The anatomy of a DQG certificate for Cl₂O⁺, (13e, 9o)

The model geometry is C2v, with these bond lengths in Å: each Cl–O 1.64. Angle: Cl1–O–Cl2 120°. H is the Coulomb Hamiltonian of 13 electrons in the 9 natural orbitals of a ²B₁ CASSCF/cc-pVDZ solution, with 14 inner orbitals (7 a₁, 1 a₂, 1 b₁, 5 b₂) kept full. This finite model is defined by its integrals in double precision, and its lower bounds say nothing about the continuum.

Orbitals (C2v labels; main atomic weights):
1 (b₂): mainly s; Cl 3s 90%
2 (a₁): mainly s; O 2s 61%, Cl 3s 19%
3 (a₂): nonbonding π; Cl 3p 100%
4 (b₁): π(Cl–O); Cl 3p 51%, O 2p 48%
5 (a₁): σ(Cl–O); O 2p 65%, Cl 3p 29%
6 (b₂): σ(Cl–O); O 2p 54%, Cl 3p 43%
7 (b₁): π*(Cl–O); O 2p 51%, Cl 3p 49%
8 (a₁): σ*(Cl–O); Cl 3p 60%, O 2p 19%
9 (b₂): σ*(Cl–O); Cl 3p 54%, O 2p 36%

The determinant Φ with occupations |222222100⟩ and unpaired spins up lies at −993.3121 hartree. E is H's lowest doublet eigenvalue, in millihartree (mEh) from there, and −E will be called the correlation energy. Which spin and symmetry blocks of the D, Q and G conditions carry the lower bound, and which squares hold its slack?

Energy bounds are rounded outwards (lower ones down, upper ones up). The gaps and percentages that follow come from the printed numbers, except the channels' shares in Φ and Ψ, which are rounded to add up to 100%.

⟨H⟩ is linear in the one- and two-electron density matrices (the moments), so its minimum under conditions that every state obeys is a lower bound, here certified in interval arithmetic. The minimizing moments are called the optimum. With annihilators a, occupations n = a†a and their total N, ⟨B†B⟩ ≥ 0 for any linear combination B of monomials aa (D), a†a† (Q) or a†a (G). For aaa (T1) or a†aa (T2), the three-electron terms cancel in ⟨B†B + BB†⟩ ≥ 0. T2′ is ⟨B†B + CC†⟩ ≥ 0, where C is of type a†aa and B adds single annihilators to it. The moments are averaged over the doublet (Φ's and Ψ's below, too), and obey the sum rules ⟨S²⟩ = 3/4 and ⟨X(N − 13)⟩ = 0 for X = 1 or a†a. So the 13 electrons form 24 singlet and 54 triplet pairs, and the 5 holes 4 and 6. The singlet operators are P(p,q) = (a_p↑a_q↓ + a_q↑a_p↓)/√2, P(p,p) = a_p↑a_p↓ and C(p,q) = (a†_p↑a_q↑ + a†_p↓a_q↓)/√2, and the triplets are represented by R(p,q) = a_p↑a_q↑ and M(p,q) = a†_p↑a_q↓. Each condition thus splits into a singlet and a triplet channel, which are matrices with a row for each operator.

Full CI (473 ²B₁ functions) gives a state Ψ with the leading weights |222222100⟩ 0.923, |222211111⟩ 0.013, |222112210⟩ 0.012, |222121201⟩ 0.012, |222202120⟩ 0.0090, |221221210⟩ 0.0080 and occupations 1.999, 1.996, 1.985, 1.973, 1.946, 1.945, 1.040, 0.063, 0.054. Ψ proves E ≤ −114.558 and is numerically exact, so a lower bound's gap to that is its own slack. DQG gives E ≥ −129.01 in 0.3 s, a gap of 14.452 mEh, or 13% of the correlation energy.

The multipliers found write H − L = Σ w B†B, with L the bound and w ≥ 0 in mEh, up to the sum rules and the spin average. So in Φ the squares add up to −L = 129.01 mEh. These are the largest, with the leading terms of each normalized B (all such details are uncertified).
block | terms of B that annihilate Φ | its other terms | w | ⟨B†B⟩ in Φ | product
G singlet A₁ | 0.58 C(6,9) + 0.54 C(5,8) − 0.32 C(4,7) + … | −0.19 C(7,4) + 0.18 C(3,3) + 0.14 C(8,5) + 0.14 C(9,6) + 0.10 C(1,1) + … | 1402 | 0.056 | 78.5
G singlet B₂ | 0.43 C(6,8) + 0.40 C(8,9) + 0.36 C(5,9) + … | −0.11 C(7,3) + 0.04 C(8,6) + 0.03 C(9,5) + … | 1183 | 0.0090 | 10.6
G triplet A₁ | 0.52 M(2,8) − 0.46 M(6,9) − 0.44 M(5,8) + … | 0.08 M(8,5) + 0.06 M(9,6) − 0.05 M(7,7) − 0.04 M(7,4) + … | 648 | 0.012 | 7.78
Q singlet A₁ | 0.75 P†(1,1) + 0.43 P†(2,2) + 0.24 P†(1,9) + … | 0.07 P†(9,9) + 0.06 P†(8,8) | 704 | 0.0089 | 6.27
That is 80% of the sum.

In Ψ they add up to the gap, and the bound would be exact if every B annihilated Ψ. These are the largest there.
block | terms of B that annihilate Φ | its other terms | w | ⟨B†B⟩ in Ψ | product
G singlet B₂ | 0.43 C(6,8) + 0.40 C(8,9) + 0.36 C(5,9) + … | −0.11 C(7,3) + 0.04 C(8,6) + 0.03 C(9,5) + … | 1183 | 0.0016 | 1.89
G singlet A₁ | 0.58 C(6,9) + 0.54 C(5,8) − 0.32 C(4,7) + … | −0.19 C(7,4) + 0.18 C(3,3) + 0.14 C(8,5) + 0.14 C(9,6) + 0.10 C(1,1) + … | 1402 | 0.0013 | 1.82
G triplet A₁ | 0.52 M(2,8) − 0.46 M(6,9) − 0.44 M(5,8) + … | 0.08 M(8,5) + 0.06 M(9,6) − 0.05 M(7,7) − 0.04 M(7,4) + … | 648 | 0.0013 | 0.842
G singlet B₂ | 0.52 C(6,8) − 0.41 C(8,9) + 0.37 C(5,9) + … | −0.13 C(7,3) + 0.05 C(8,6) + 0.03 C(9,5) + 0.02 C(9,2) | 261 | 0.0030 | 0.783
That is 37% of the sum.

Each channel's share of those two sums, over all its squares before rounding, and the bound without it:
channel | rows | in Φ | in Ψ | E ≥ without it | factor on the gap
D singlet | 45 | 1% | 1% | −129.88 | ×1.06
D triplet | 36 | < 1% | < 1% | −129.01 | ×1.00
Q singlet | 45 | 12% | 18% | −183.3 | ×4.76
Q triplet | 36 | 1% | 8% | −132.47 | ×1.24
G singlet | 81 | 74% | 51% | −517 | ×27.8
G triplet | 81 | 12% | 22% | −139.1 | ×1.70

Without the G singlet, the optimum violates G, for example on orbitals 8, 9 [σ*(Cl–O)]. For B = a†₈↑a₉↑, B†B = (1−n₈↑)n₉↑ = n₉↑ − n₈↑n₉↑ has the mean 0.025 in Ψ, but −0.041 in that optimum.

Without the Q singlet, the optimum violates Q, for example on orbitals 3 [nonbonding π] and 7 [π*(Cl–O)]. Take B₁ = a†₇↑a†₇↓ and B₂ = a†₃↑a†₃↓.
rounded mean of | Ψ | optimum
B₁†B₁ = (1−n₇↑)(1−n₇↓) = 1 − n₇↑ − n₇↓ + n₇↑n₇↓ | 0.000 | −0.024
B₂†B₂ = (1−n₃↑)(1−n₃↓) = 1 − n₃↑ − n₃↓ + n₃↑n₃↓ | 0.000 | −0.029
B₁†B₂ = a₇↓a₇↑a†₃↑a†₃↓ = a†₃↑a†₃↓a₇↓a₇↑ | 0.000 | −0.149
The last column's −0.029 for B₂ is already impossible, and the cross term makes it worse. For B = B₁ + B₂, ⟨B†B⟩ = −0.024 − 0.029 − 2×0.149 = −0.351, against 0.000 in Ψ.

Without the G triplet, the optimum violates G, for example on orbitals 5, 6 [σ(Cl–O)] and 8, 9 [σ*(Cl–O)]. Take B₁ = a†₅↑a₆↓ and B₂ = a†₈↑a₉↓.
rounded mean of | Ψ | optimum
B₁†B₁ = (1−n₅↑)n₆↓ = n₆↓ − n₅↑n₆↓ | 0.020 | 0.023
B₂†B₂ = (1−n₈↑)n₉↓ = n₉↓ − n₈↑n₉↓ | 0.020 | 0.004
B₁†B₂ = a†₆↓a₅↑a†₈↑a₉↓ = a†₆↓a†₈↑a₉↓a₅↑ | −0.011 | −0.018
In the last column the cross term's size exceeds the Cauchy–Schwarz limit √(0.023×0.004) = 0.010. For B = B₁ + B₂, ⟨B†B⟩ = 0.023 + 0.004 − 2×0.018 = −0.009, against 0.018 in Ψ.

Without the Q triplet, the optimum violates Q, for example on orbitals 5, 6 [σ(Cl–O)] and 8, 9 [σ*(Cl–O)]. Take B₁ = a†₅↑a†₈↑ and B₂ = a†₆↑a†₉↑.
rounded mean of | Ψ | optimum
B₁†B₁ = (1−n₅↑)(1−n₈↑) = 1 − n₅↑ − n₈↑ + n₅↑n₈↑ | 0.005 | 0.000
B₂†B₂ = (1−n₆↑)(1−n₉↑) = 1 − n₆↑ − n₉↑ + n₆↑n₉↑ | 0.008 | −0.002
B₁†B₂ = a₈↑a₅↑a†₆↑a†₉↑ = a†₆↑a†₉↑a₈↑a₅↑ | −0.006 | −0.005
The last column's −0.002 for B₂ is already impossible, and the cross term makes it worse. For B = B₁ + B₂, ⟨B†B⟩ = 0.000 − 0.002 − 2×0.005 = −0.012, against 0.001 in Ψ.

Without the D singlet, the optimum violates D, for example on orbitals 5 [σ(Cl–O)], 7 [π*(Cl–O)] and 8 [σ*(Cl–O)]. Take B₁ = a₅↓a₅↑, B₂ = a₇↓a₇↑ and B₃ = a₈↓a₈↑.
rounded mean of | Ψ | optimum
B₁†B₁ = n₅↑n₅↓ | 0.957 | 0.950
B₂†B₂ = n₇↑n₇↓ | 0.040 | 0.052
B₃†B₃ = n₈↑n₈↓ | 0.013 | 0.021
B₁†B₂ = a†₅↑a†₅↓a₇↓a₇↑ | 0.000 | 0.005
B₁†B₃ = a†₅↑a†₅↓a₈↓a₈↑ | −0.096 | −0.124
B₂†B₃ = a†₇↑a†₇↓a₈↓a₈↑ | 0.000 | −0.034
For B = B₁ + 3B₂ + 5B₃, the last column gives ⟨B†B⟩ = 0.950 + 9×0.052 + 25×0.021 + 6×0.005 − 10×0.124 − 30×0.034 = −0.287, against 0.682 in Ψ.

Dropping a single symmetry block of G gives these lower bounds, and factors on the gap.
symmetry | rows | singlet | triplet
A₁ | 23 | −484 (×25.6) | −135.4 (×1.44)
A₂ | 18 | −130.10 (×1.08) | −129.27 (×1.02)
B₁ | 18 | −130.52 (×1.10) | −129.21 (×1.01)
B₂ | 22 | −224.5 (×7.61) | −131.64 (×1.18)

Adding three-index channels to DQG, one at a time:
added | rows | E ≥ | gap closed | seconds
T1 doublet | 240 | −126.22 | 19% | 0.4
T1 quartet | 84 | −128.88 | 0.9% | 0.3
T2′ doublet | 738 | −116.086 | 89% | 4.3
T2′ quartet | 324 | −123.20 | 40% | 0.9
all four | 1386 | −116.086 | 89% | 6.4